When do the charges 9 and −10 bind the state (0,0,2)?

An electron in ℝ³ has H = −½Δ − 9/r_A + 10/r_B in atomic units, with A and B fixed R apart. In ξ = (r_A+r_B)/R and η = (r_B−r_A)/R, that state has axial angular momentum m = 2, no node in ξ and no node in η. We enclose the critical distance R* beyond which its energy E is negative.

Bounds are rounded outwards (lower ones down, upper ones up). Gaps and percentages come from the printed bounds, and the last table's shares are rounded down.

Far apart it is A's n = 3 parabolic state with n₁ = 0 and n₂ = 0, and E ≈ −9/2 + 10/R, whose first two terms cancel at R = 20/9. By scaling, a level once bound stays so as R grows. At zero energy, 2r_Ar_B·H splits into X = −∂(ξ²−1)∂ + 4/(ξ²−1) + Rξ and Y = −∂(1−η²)∂ + 4/(1−η²) − 19Rη. The state is bound exactly when X's lowest eigenvalue α and Y's lowest β have α + β < 0.
Put κ² = 2R and x = κ(ξ−1). Expand in Laguerre functions, f = x e^(−x/2) Σ cₖLₖ⁽²⁾(x), whose squared norms go as the binomials C(k+2,2). X is the diagonal κ(2k+3) + κ²/2 + ¼, plus D†D with D = x d/dx + ½, minus 2κ/(x+2κ). D†D is a sum of squares, Σ ¼C(k+2,2)[k·cₖ₋₁ − (k+3)cₖ₊₁]². The last term is −1 plus more squares, since f²x/(x+2κ) is the minimum of (f−d)² + xd²/(2κ) over a second series d with coefficients dₖ. On series Σ (2l+1)uₗPₗ⁽²⁾(η) of associated Legendre functions, Y has the form Σ C(l+2,4)[(2l+1)(l²+l−19R)uₗ² + 19R(l+3)(uₗ−uₗ₊₁)²]. Dropping squares lowers every eigenvalue, setting coefficients to zero raises it, and the negative pivots of Gaussian elimination count a form's negative eigenvalues. Forms are shown rounded, but their pivots come from the exact ones.

Take κ = 1.8, so R = 1.62, and drop the squares that reach k ≥ 3 or l ≥ 8. X − 7.1 leaves a tail ≥ 9.97 and
−0.83c₀² + 8.31c₁² + 38.22c₂² + 0.25(3c₁)² + 0.75(c₀ − 4c₂)² + (c₀ − d₀)² + 3(c₁ − d₁)² + 6(c₂ − d₂)² + 0.8333(d₀ − d₁)² + 3.333(d₁ − d₂)²,
with the pivots 1.83 (d₀), 0.375 (c₀), 6.24 (d₁), 12.1 (c₁), 7.34 (d₂), 20.7 (c₂), so α ≥ 7.1. Y + 7.1 leaves a tail ≥ 48.3 and this matrix:
l | diagonal | to l+1 | pivot
2 | 65.5 | −153.9 | 65.5
3 | 668.5 | −923.4 | 307
4 | 3659 | −3232 | 880
5 | 14284 | −8618 | 2416
6 | 44681 | −19391 | 13932
7 | 80476 | – | 53486
With no negative pivot, β ≥ −7.1, so R* ≥ 1.62.

Take κ = 1.85, so R = 1.71125, and zero the coefficients with k ≥ 3 or l ≥ 8. X − 8 leaves the form
−1.489c₀² + 6.634c₁² + 35.47c₂² + 0.25(3c₁)² + 0.75(c₀ − 4c₂)² + 1.5(2c₁)² + 2.5(3c₂)² + (c₀ − d₀)² + 3(c₁ − d₁)² + 6(c₂ − d₂)² + 0.8108(d₀ − d₁)² + 3.243(d₁ − d₂)² + 8.108d₂²,
with the pivots 1.81 (d₀), −0.291 (c₀), 7.38 (d₁), 16.7 (c₁), 15.8 (d₂), 103 (c₂), so α < 8. Y + 8 leaves this matrix:
l | diagonal | to l+1 | pivot
2 | 70 | −162.6 | 70.0
3 | 700 | −975.4 | 322
4 | 3780 | −3414 | 829
5 | 14630 | −9104 | 577
6 | 45500 | −20484 | −98142
7 | 120960 | – | 125235
With one negative pivot, β < −8, so R* < 1.71125.

With R tuned, longer cuts close in on R*:
Laguerre terms | Legendre terms | R* ≥ | R* < | gap/R* | time
2 | 2 | 0.80 | 2.58 | 108% | 9 ms
2 | 4 | 1.46 | 1.69 | 14% | 9 ms
3 | 6 | 1.6399 | 1.6494 | 0.58% | 10 ms
4 | 6 | 1.6420 | 1.6491 | 0.43% | 10 ms
6 | 6 | 1.6467 | 1.6481 | 0.085% | 20 ms
9 | 8 | 1.6478561 | 1.6478651 | 0.00055% | 30 ms
13 | 8 | 1.64786226 | 1.64786307 | 4.9×10⁻⁵% | 40 ms
The estimate 20/9 was 35% too large.

Past 1.65, separation at E < 0 encloses the energy:
R | E | share of −9/2, at least | large-R series
1.8 | [−0.155, −0.154] | 3.4% | 1.06
2.1 | [−0.503, −0.502] | 11% | 0.262
2.6 | [−1.06, −1.05] | 23% | −0.654
3.3 | [−1.66, −1.65] | 36% | −1.47
4.9 | [−2.52, −2.51] | 55% | −2.46
8.2 | [−3.30, −3.29] | 73% | −3.28